Using the spin of an open shell in a 2-RDM bound: 4 electrons in 7 orbitals of Ga₂ at 5.45 Å

Ga₂, with its nuclei 5.45 Å apart along z. We keep 4 electrons in 7 atom-centred combinations of ROHF/def2-TZVP orbitals of the triplet, and freeze the other 58. They are 1 = s(Ga2), 2 = p(Ga1→Ga2), 3 = p(Ga2→Ga1), 4 = px(Ga1), 5 = px(Ga2), 6 = py(Ga1), 7 = py(Ga2).

H = Σ h_pq E_pq + ½ Σ (pq|rs)(E_pq E_rs − δ_qr E_ps), where E_pq = a_p†a_q + b_p†b_q, and a and b annihilate up and down electrons. Our bounds are for this finite model, defined by these rounded integrals, with h_pq = h_qp, (pq|rs) = (qp|rs) = (rs|pq) and all others zero. All energies are in millihartree.
h11 = −1212, h22 = −526, h33 = −856, h44 = −493, h55 = −852, h66 = −487, h77 = −878, h12 = −4, h13 = −18, h23 = −5, h45 = 8, h67 = −2
(11|11) = 371, (11|22) = 109, (11|33) = 304, (11|44) = 97, (11|55) = 307, (11|66) = 94, (11|77) = 324, (22|22) = 288, (22|33) = 123, (22|44) = 256, (22|55) = 107, (22|66) = 266, (22|77) = 106, (33|33) = 288, (33|44) = 107, (33|55) = 256, (33|66) = 106, (33|77) = 266, (44|44) = 290, (44|55) = 98, (44|66) = 269, (44|77) = 95, (55|55) = 290, (55|66) = 95, (55|77) = 269, (66|66) = 317, (66|77) = 93, (77|77) = 317
(12|12) = 1, (13|13) = 61, (15|15) = 63, (17|17) = 69, (23|23) = 4, (24|24) = 16, (26|26) = 17, (35|35) = 16, (37|37) = 17, (45|45) = 1, (46|46) = 17, (57|57) = 17
(11|12) = −1, (11|13) = −4, (11|23) = −9, (11|45) = −8, (11|67) = −1, (22|12) = −2, (22|13) = 18, (22|23) = −3, (22|45) = −4, (33|13) = 7, (33|23) = −3, (33|45) = −4, (44|12) = −2, (44|13) = 13, (44|23) = −5, (44|45) = −6, (55|12) = −1, (55|13) = 1, (55|23) = −5, (55|45) = −6, (66|12) = −2, (66|13) = 14, (66|23) = −6, (66|45) = −6, (66|67) = −1, (77|12) = −1, (77|13) = −1, (77|23) = −6, (77|45) = −6, (77|67) = −1
(12|13) = −5, (13|23) = 5, (13|45) = 1, (14|15) = −4, (15|24) = 1, (15|34) = 1, (15|35) = 2, (17|26) = 1, (17|27) = −1, (23|45) = 1, (24|34) = −1, (24|35) = 1, (25|35) = −1, (26|36) = −1, (26|37) = 1, (27|37) = −1, (46|56) = −1, (47|57) = −1

How cheaply can we narrow the window on the energy E of the lowest triplet, and how much comes from its spin alone? The variational 2-RDM (two-electron reduced density matrix) lower bound, or bootstrap, is a semidefinite program. Its unknowns are the one- and two-body moments (expectation values), and it minimizes ⟨H⟩ under conditions that the true state meets. The moments that it finds, the minimizer, need not be those of any state. They can be taken real, and averaged over spin rotations and the changes of orbitals' signs that leave H unchanged. For an open shell, averaging over rotations makes the program smaller but the bound weaker. We start with the sum rules ⟨N⟩ = 4, ⟨E_pq N⟩ = 4⟨E_pq⟩ and ⟨S²⟩ = 2, and with ⟨O†O⟩ ≥ 0 for every O that removes two electrons (the P condition), adds two (Q) or moves one (G). Our plan from the start is to take the state with Sz = S in place of the average over rotations. In the first step we compare that with some cheap conditions, and then we set a target for the gap. At each later step we try further conditions, going on to larger ones, up to a limit, if none gains much. We shortlist them by their results, and from that list keep the cheapest that meets the target, or else the cheapest that gains at least half as much as the best.

For orbital 1, say, α1 = a1†a1, β1 = b1†b1, α1′ = 1 − α1, n1 = E11, m1 = 2 − n1, q1 = n1 − 1, S1 is its spin, and z1, s1 and d1 project on zero, single and double occupation. A configuration lists the number of electrons in each orbital. The upper bound comes from a trial state, here the lowest triplet eigenvector, at −2576.082. Its main configurations, with their weights rounded down, are 2100100 56.4%, 2011000 36.9%, 2010100 2.2%, 2101000 2.0%, 0100102 0.72%, 0120100 0.53%. Numbers are computed in floating point unless they are called proved. Proved bounds are rounded outwards. Unproved energies and gains can be off by 1 in their last digit, as we round them so that they add up. Working uses the printed numbers, an expectation value given without working uses the unrounded moments, and a 0 may be a small number rounded.

Step 1. P, Q and G give −2581.194, which leaves a gap of 5.112. We show a few of the moments, rounded, in units of 10⁻⁴. We mostly pick ones that differ a lot from the trial state's, or that a test below depends on.
moment | meaning | trial state | minimizer
n6 | electrons in py(Ga1) | 0 | 682
n7 | electrons in py(Ga2) | 251 | 1354
q5 | excess electrons in px(Ga2) | −3916 | −5040
z1 | s(Ga2) empty | 221 | 375
q5n7 | excess electrons in px(Ga2) times electrons in py(Ga2) | −99 | −991
S1·S5 | spin correlation of s(Ga2) and px(Ga2) | 1 | 140
E51² | a pair from s(Ga2) to px(Ga2) | −800 | −1445
Against the trial state, the minimizer changes the terms of H that move no electrons by +4.82. Among the others, it saves most on moving a pair from s(Ga2) to px(Ga2) (−4.07), then a pair from s(Ga2) to p(Ga2→Ga1) (−2.76), then a pair from s(Ga2) to py(Ga2) (−1.70).

In this step we search separately for inequalities that involve the total spin, and reserve up to two numbered tests for them, even if other kinds of test promise more. To find the other numbered tests, we scan thousands of simple inequalities at the minimizer, and pick a few that it breaks, favouring short ones with a large estimated gain.

(1) While s(Ga2) holds one electron, the other orbitals have spin ½ or 3/2, to make 1 in all. Then S1·S = ½(S² + S1² − (S − S1)²) is 1 or −½. So S1·S ≤ s1.
⟨S1·S⟩ = ⟨¾ s1 + S1·S2 + S1·S3 + S1·S4 + S1·S5 + S1·S6 + S1·S7⟩ = ¾(36) + (−5) + 73 + 9 + 140 + (−1) + 71 = 314
⟨s1 − S1·S⟩ = 36 − 314 = −278, which is impossible. The trial state gives 7.

(2) X = m1 − q5 − n7, or 3 less the electrons in s(Ga2), px(Ga2) and py(Ga2), takes integer values, so X² ≥ X.
⟨X⟩ = ⟨m1 − q5 − n7⟩ = 787 − (−5040) − 1354 = 4473
⟨X²⟩ = ⟨1 + m1 + n7 + 2 z1 − s5 + 2 d7 − 2 m1q5 − 2 m1n7 + 2 q5n7⟩ = 10000 + 787 + 1354 + 2(375) − 4851 + 2(160) − 2(74) − 2(961) + 2(−991) = 4308
⟨½X(X − 1)⟩ = ½(4308) − ½(4473) = −82.5, which is impossible. The trial state gives 64. Mixing in 82.5/146.5 ≈ 56% of the trial state would repair it, so alone it can close at most that much of the gap.

(3) The spin of px(Ga2) can couple to s(Ga2) only while that holds one electron, and S1·S5 is −¾ in a singlet and ¼ in a triplet. So S1·S5 ≤ ¼ s1.
⟨¼ s1 − S1·S5⟩ = ¼(36) − 140 = −131, which is impossible. The trial state gives 1.6.

Erdahl's T1 condition is ⟨O†O + OO†⟩ ≥ 0 for any sum O of products of three annihilators. The three-body terms cancel. T2 is like T1, but for products of a creator followed by two annihilators. T2′ extends T2 by letting each of its two squares add its own single annihilators, on any of the same orbitals, to O. Braces limit O to some orbitals. Three sets in braces give the orbitals for each of O's three factors. Doublet or quartet limits O to that spin. We can ask that a few orbitals have a positive reduced density matrix, with only the electron numbers and spins that the other orbitals can complete. Its higher moments are new unknowns, shared with any other condition on those orbitals.
A condition's cost is its number of Lagrange multipliers: one for an equation or inequality, and r(r + 1)/2 for each spin block with r rows, which makes 3724 for P, Q and G. Its least eigenvalue is that of its matrix at the current minimizer, in the moments' units, with a row for each distinct product of operators. Its gain is the rise in the bound when we add it and solve again. A density matrix has a row for each allowed state. Higher moments are chosen to make the least eigenvalue as large as possible, even where kept conditions share them.
Instead of averaging over rotations, we can take the member |ψ⟩ of the multiplet with Sz = S. Its up and down moments are then separate unknowns, the sum rules say that N↑ − 3, N↓ − 1 and S₊ = Σ a_p†b_p annihilate it, and each block has one change in Sz instead of one spin.
To search for good orbitals for a type of condition, we estimate the gains of many choices, solve with up to three of the most promising, and list the best. Other candidates may just take the orbitals of a numbered test. In all we solve with 16 conditions, and list 11.
condition | cost | least eigenvalue | gain
(2) alone | 1 | – | 0.091
(1) alone | 1 | – | 0.430
(1) for every choice of orbitals | 7 | – | 1.387
density matrix of {1,5} | 14 | −65 | 0.582
(2) for every choice of orbitals | 35 | – | 0.091
(3) for every choice of orbitals | 42 | – | 1.574
doublet T2 on {1,2,7}†{1,3,5}{1,3,7} | 903 | −177 | 2.059
T1 on {1,2}{1,3,5,7}{2,3,4,5,7} | 1264 | −183 | 1.606
quartet T2 on {1,2,3,5,7}†{1,3,4,6,7}{2,3,4,6,7} | 2850 | −53 | 0.035
T2′ on {1,3,5,7} | 2928 | −183 | 1.943
P, Q and G for Sz = S | 10675 | – | 4.562
Taking Sz = S gains most in this table, but we put a low cap on the others' cost. Adding all of T1 instead would gain 1.745 at a cost of 6958. As planned, we take Sz = S from now on, and the gap falls to 0.550. We set a target of 0.07.

Step 2.
moment | meaning | trial state | minimizer
n6 | electrons in py(Ga1) | 0 | 824
q5n7 | excess electrons in px(Ga2) times electrons in py(Ga2) | −99 | −449
α2 − β2 | spin density of p(Ga1→Ga2) | 5986 | 5558
α6 − β6 | spin density of py(Ga1) | 0 | 824
E31² | a pair from s(Ga2) to p(Ga2→Ga1) | −1134 | −1230

Spin-resolved P, Q and G count only the part of O|ψ⟩ whose spin equals its Sz = M ≥ 0. With O′ = [S₊, O] and O″ = [S₊, O′], its squared norm is ⟨O†O⟩ − ⟨O′†O′⟩/(2M + 2) + ⟨O″†O″⟩/(2(2M + 2)(2M + 3)).
(4) O = 8 a2a3 − a1a3 leads to M = 0, and has O′ = −a3b1 + 8 a3b2 − b3a1 + 8 b3a2 and O″ = 2 b3b1 − 16 b3b2.
⟨O†O⟩ = ⟨α3 − α1′α3 + 64 α2α3 − 16 a2†a1α3⟩ = 3805 − 180 + 64(25) − 16(303) = 377
⟨O′†O′⟩ = ⟨α3 + β3 − β1′α3 − α1′β3 − 2 a1†b3†b1a3 + 64 β2α3 + 64 α2β3 − 128 a2†b3†b2a3 + 16 a3†b2†b3a1 − 16 b2†b1α3 − 16 a2†a1β3 + 16 a2†b3†b1a3⟩ = 3805 + 66 − 152 − 62 − 2(3) + 64(1) + 64(12) − 128(−1) + 16(0) − 16(67) − 16(−2) + 16(−55) = 2691
⟨O″†O″⟩ = ⟨4 β3 − 4 β1′β3 + 256 β2β3 − 64 b2†b1β3⟩ = 4(66) − 4(66) + 256(0) − 64(0) = 0
So the part with that spin has a squared norm proportional to 12⟨O†O⟩ − 6⟨O′†O′⟩ + ⟨O″†O″⟩ = 12(377) − 6(2691) + 0 = −11622, which is impossible. The trial state gives 37111. So alone it can close at most 11622/48733 ≈ 24% of the gap.

(5) X = α5 + α7 − β1′ takes integer values, so X(X − 1) ≥ 0.
⟨½X(X − 1)⟩ = ⟨β1′ − β1′α5 − β1′α7 + α5α7⟩ = 242 − 181 − 144 + 26 = −57, which is impossible. The trial state gives 3.6.

We solve with 10 conditions, and list 8.
condition | cost | least eigenvalue | gain
(4) alone | 1 | – | 0.008
(5) for every choice of orbitals | 105 | – | 0.019
density matrix of {1,2,3} | 116 | – | 0.250
T2 on {1,2,3} | 1422 | −80 | 0.197
spin-resolved Q | 1687 | 0 | 0.000
spin-resolved P | 1687 | −34 | 0.056
T2 on {1}†{1,2,3,5}{1,2,3,4,7} | 2280 | −84 | 0.144
spin-resolved G | 7301 | −99 | 0.095
We keep the density matrix of {1,2,3}, and the gap falls to 0.300.

Step 3.
moment | meaning | trial state | minimizer
n6 | electrons in py(Ga1) | 0 | 381
q2n6 | excess electrons in p(Ga1→Ga2) times electrons in py(Ga1) | 0 | −366
α5 − β5 | spin density of px(Ga2) | 6001 | 5701
α6 − β6 | spin density of py(Ga1) | 0 | 381
E51² | a pair from s(Ga2) to px(Ga2) | −800 | −880

(6) This tests the amplitude for moving an electron from p(Ga1→Ga2) to p(Ga2→Ga1) with the T1 operators u = a2a4a6 and v = a3a4a6, writing (u,v) for ⟨u†v + vu†⟩.
(u,u) = ⟨α2α4α6 + α2′α4′α6′⟩ = ⟨1 − α2 − α4 − α6 + α2α4 + α2α6 + α4α6⟩ = 10000 − 5796 − 3940 − 381 + 264 + 15 + 1 = 163
(v,v) = ⟨α3α4α6 + α3′α4′α6′⟩ = ⟨1 − α3 − α4 − α6 + α3α4 + α3α6 + α4α6⟩ = 10000 − 4047 − 3940 − 381 + 3624 + 186 + 1 = 5443
(u,v) = ⟨−a3†a2 + a3†a2α4 + a3†a2α6⟩ = −1998 + 858 + 41 = −1099
For O = 5u + v, (O,O) = 25(163) + 5443 + 10(−1099) = −1472, which is impossible. The trial state gives 12.1.

We solve with 11 conditions, and list 8.
condition | cost | least eigenvalue | gain
(6) alone | 1 | – | 0.054
(6) with any coefficients | 3 | −58 | 0.054
T2′ on {1,5} | 216 | −14 | 0.004
T2 on {3}†{4,5}{1,2,3} | 384 | −32 | 0.020
T1 on {1,6}{4,5}{2,3,7} | 1488 | −74 | 0.076
spin-resolved P | 1687 | −38 | 0.043
spin-resolved Q | 1687 | 5.1 | 0.000
spin-resolved G | 7301 | −43 | 0.033
We keep (6) alone, and the gap falls to 0.246.

Step 4. The unit is now 10⁻⁵.
moment | meaning | trial state | minimizer
n6 | electrons in py(Ga1) | 1 | 2642
q2n6 | excess electrons in p(Ga1→Ga2) times electrons in py(Ga1) | −1 | −2586
α5 − β5 | spin density of px(Ga2) | 60015 | 57759
α6 − β6 | spin density of py(Ga1) | 1 | 2641
E51² | a pair from s(Ga2) to px(Ga2) | −7996 | −8623
Against the trial state, the minimizer changes the terms of H that move no electrons by +0.226. Among the others, it saves most on moving a pair from s(Ga2) to px(Ga2) (−0.395).

(7) O = a4a5 leads to M = 0, and has O′ = a5b4 + b5a4 and O″ = −2 b5b4.
⟨O†O⟩ = ⟨α4α5⟩ = 9
⟨O′†O′⟩ = ⟨β4α5 + α4β5 − 2 a4†b5†b4a5⟩ = 1 + 287 − 2(1) = 286
⟨O″†O″⟩ = ⟨4 β4β5⟩ = 4(0) = 0
So the part with that spin has a squared norm proportional to 12⟨O†O⟩ − 6⟨O′†O′⟩ + ⟨O″†O″⟩ = 12(9) − 6(286) + 0 = −1608, which is impossible. The trial state gives 2462. So alone it can close at most 1608/4070 ≈ 40% of the gap.

We solve with 23 conditions, and list 12. From a long list like this one we also drop some at random, but never the best of all.
condition | cost | least eigenvalue | gain
(7) alone | 1 | – | 0.002
T2′ on {1,5} | 216 | −172 | 0.009
density matrices of {1,2,5}, {1,2,7}, {1,3,5} and {1,4,5} | 464 | – | 0.036
T1 on {1,6}{4,5}{2,3,7} | 1488 | −396 | 0.022
spin-resolved P | 1687 | −430 | 0.029
spin-resolved Q | 1687 | 50 | 0.000
T2′ on {1,4,5} | 1896 | −275 | 0.020
T1 on {1,5}{2,3,7}{1,3,4,6,7} | 5432 | −387 | 0.064
spin-resolved G | 7301 | −496 | 0.032
T1 on {1,2,3,5,6,7} | 8610 | −365 | 0.052
T2 on {1,2,3,5,6}†{1,5}{1,3,4,7} | 13470 | −518 | 0.056
T2 on {1,3,4,5}†{1,3,5}{1,2,3,4,5} | 15852 | −583 | 0.079
The last addition has raised the gain of T2′ on {1,5} from 0.004 to 0.009. We keep T1 on {1,5}{2,3,7}{1,3,4,6,7}, and the gap falls to 0.182.

Step 5.
moment | meaning | trial state | minimizer
n6 | electrons in py(Ga1) | 1 | 900
q5 | excess electrons in px(Ga2) | −39163 | −40412
α2 − β2 | spin density of p(Ga1→Ga2) | 59863 | 58833
α5 − β5 | spin density of px(Ga2) | 60015 | 58699
E51² | a pair from s(Ga2) to px(Ga2) | −7996 | −8427

(8) X = β3 + β5 + α7 − α1′ takes integer values, so X(X − 1) ≥ 0.
⟨½X(X − 1)⟩ = ⟨α1′ − α1′β3 − α1′β5 − α1′α7 + β3β5 + β3α7 + β5α7⟩ = 2290 − 560 − 442 − 1469 + 0 + 52 + 60 = −69, which is impossible. The trial state gives 36. So alone it can close at most 69/105 ≈ 66% of the gap.

We solve with 11 conditions, and list 10.
condition | cost | least eigenvalue | gain
(8) alone | 1 | – | 0.005
density matrix of {1,4,5} | 116 | – | 0.014
spin-resolved Q | 1687 | 49 | 0.000
spin-resolved P | 1687 | −287 | 0.015
spin-resolved G | 7301 | −425 | 0.019
T2 on {1,2,3,4,5}†{1,5}{1,3,4,5,7} | 14600 | −415 | 0.033
T1 on {1,2,5,7}{1,3,6,7}{1,3,4,5,7} | 15402 | −215 | 0.021
T2 on {1,3,4,5}†{1,3,5}{1,2,3,4,5} | 15852 | −334 | 0.045
all of T1 | 23016 | −215 | 0.027
T2 on {1,2,3}†{1,2,3,4,7}{1,2,3,5,6} | 35886 | −359 | 0.041
We keep T2 on {1,2,3,4,5}†{1,5}{1,3,4,5,7}, and the gap falls to 0.149.

Step 6.
moment | meaning | trial state | minimizer
n6 | electrons in py(Ga1) | 1 | 1131
q2 | excess electrons in p(Ga1→Ga2) | −40061 | −40852
α5 − β5 | spin density of px(Ga2) | 60015 | 58916
α6 − β6 | spin density of py(Ga1) | 1 | 1131
E51² | a pair from s(Ga2) to px(Ga2) | −7996 | −8315

(9) This tests the amplitude for moving two electrons from s(Ga2) and p(Ga1→Ga2) to py(Ga1) and py(Ga2) with the T1 operators u = a1a2a3, v = a1a6a7, w = a3a4a5 and x = a3a6a7.
(u,u) = ⟨α1α2α3 + α1′α2′α3′⟩ = ⟨α1′ − α1′α2 − α1′α3 + α2α3⟩ = 77
(v,v) = ⟨α1α6α7 + α1′α6′α7′⟩ = ⟨α1′ − α1′α6 − α1′α7 + α6α7⟩ = 819
(w,w) = ⟨α3α4α5 + α3′α4′α5′⟩ = ⟨1 − α3 − α4 − α5 + α3α4 + α3α5 + α4α5⟩ = 745
(x,x) = ⟨α3α6α7 + α3′α6′α7′⟩ = ⟨1 − α3 − α6 − α7 + α3α6 + α3α7 + α6α7⟩ = 57593
(u,v) = ⟨a6†a7†a3a2⟩ = −224
(u,w) = ⟨a4†a5†a2a1⟩ = 109
(u,x) = ⟨a6†a7†a2a1⟩ = 2843
(v,w) = 0
(v,x) = ⟨−a3†a1 + a3†a1α6 + a3†a1α7⟩ = −132
(w,x) = ⟨a6†a7†a5a4⟩ = 86
For O = 20u + 5v − 2w − x, (O,O) = 400(77) + 25(819) + 4(745) + 57593 + 200(−224) − 80(109) − 40(2843) − 20(0) − 10(−132) + 4(86) = −53728, which is impossible. The trial state gives 78695. So alone it can close at most 53728/132423 ≈ 41% of the gap.

condition | cost | least eigenvalue | gain
(9) alone | 1 | – | 0.004
(9) with any coefficients | 10 | −126 | 0.004
spin-resolved Q | 1687 | 49 | 0.000
spin-resolved P | 1687 | −274 | 0.018
spin-resolved G | 7301 | −267 | 0.017
T2 on {1,3,7}†{2,3,7}{1,3,6,7} | 8412 | −301 | 0.027
T2 on {1,3,4,5}†{1,3,5}{1,2,3,4,5} | 15852 | −167 | 0.013
T2 on {1,2,3,6,7} | 33350 | −301 | 0.054
T2′ on {1,2,3,6,7} | 36960 | −301 | 0.060
We keep T2 on {1,2,3,6,7}, and the gap falls to 0.095.

We stop here, at our limit of six steps.

The bound falls short of the target. All three spin-resolved conditions, in place of our additions, would leave 0.409. Leaving out each addition in turn would lose 0.013, 0.011, 0.032, 0.028 and 0.054. For comparison, P, Q and G for Sz = S would leave 0.272 with all of T1 at a cost of 23016, or 0.000 with all of T2′ at a cost of 276276.

For the conditions that we kept, the Lagrange multipliers write H as a constant plus terms with nonnegative expectation values (a sum-of-squares certificate, too long to print). Rounding them and the trial state, checking in exact arithmetic and rounding the result outwards proves −2576.178 ≤ E ≤ −2576.082.
Evaluating the certificate in the trial state shows where the remaining gap is, rounded so as to add up: 0.012 in P, 0.043 in G, 0.004 in the density matrix of {1,2,3}, 0.002 in (6), 0.011 in T1 on {1,5}{2,3,7}{1,3,4,6,7}, 0.004 in T2 on {1,2,3,4,5}†{1,5}{1,3,4,5,7} and 0.019 in T2 on {1,2,3,6,7}. The other condition has under 0.001.